Proving the ground-state spin of a seven-site cluster with 11 bonds as a hopping varies

The seven sites have one orbital each, and the 11 bonds are 1–2–3–4–5–6, 1–6, 2–6, 2–7, 3–6, 4–7 and 5–7. The Hamiltonian is H = −t Σ hᵢⱼ + U Σ nᵢ↑nᵢ↓ + V Σ (nᵢ − 1)(nⱼ − 1), where hᵢⱼ = Σσ (c†ᵢσ cⱼσ + h.c.) hops along a bond. Here t = 1, U = 8 and V = 1.5 on the bonds, so energies are in units of t.

Let H(λ) be this Hamiltonian with the hopping on 4–5 and 4–7 multiplied by λ. E(S) is the finite model's lowest energy with four electrons and total spin S. Which spin is lowest at each point of 0.2 ≤ λ ≤ 0.6?

Lower bounds are rounded down, intervals where the spin is proved are rounded inwards, and those that contain a crossing outwards. Percentages come from the printed intervals.

Values on a grid prove nothing in between, but each E is a minimum of functions linear in λ, and so is concave. It therefore lies above the chord through any two lower bounds, between their points, and below the straight line ⟨H(λ)⟩ of any one trial state, whose slope is that state's hopping energy on the scaled bonds per unit λ. The lower bounds below come from verified Cholesky factorizations (the numbers of multiplets are 196 for S = 0 and 210 for S = 1; 0.1 s in all), and the lines from the lowest state at each point, rounded upwards.

λ | E(0) ≥ | line above E(0) | E(1) ≥ | line above E(1) | other spins ≥
0.2 | −4.4629 | −4.4303 − 0.1624λ | −4.5183 | −4.4897 − 0.1427λ | −3.0016
0.3 | −4.5078 | −4.2894 − 0.7277λ | −4.5347 | −4.4792 − 0.1847λ | −3.0180
0.34 | −4.5411 | −4.2249 − 0.9295λ | −4.5424 | −4.4735 − 0.2025λ | −3.0261
0.6 | −4.9047 | −3.8626 − 1.7367λ | −4.6121 | −4.4071 − 0.3415λ | −3.1003

The lines above E(1) from λ = 0.2 and 0.3 meet at λ ≈ 0.250, at a height of −4.5254. The nearest rival chord, under E(0), is at −4.4854 there and clears both ends too, so S = 1 on that whole interval. The points were chosen one at a time, each near the middle of a long stretch that was still open. Using every interval's chords and the lines from its two ends, they decide this much:

point added | proved | share of the range left open
0.2 and 0.6 | S = 1 on (0.2, 0.257); S = 0 on (0.406, 0.6) | 37%
0.3 | S = 1 on (0.2, 0.323); S = 0 on (0.358, 0.6) | 8.8%
0.34 | S = 1 on (0.2, 0.341); S = 0 on (0.3423, 0.6) | 0.33%

The triplet and the singlet cross somewhere in 0.3410 ≤ λ ≤ 0.3423. At λ = 0.34 their lines' slopes are −0.2025 and −0.9295, so raising λ favours the singlet.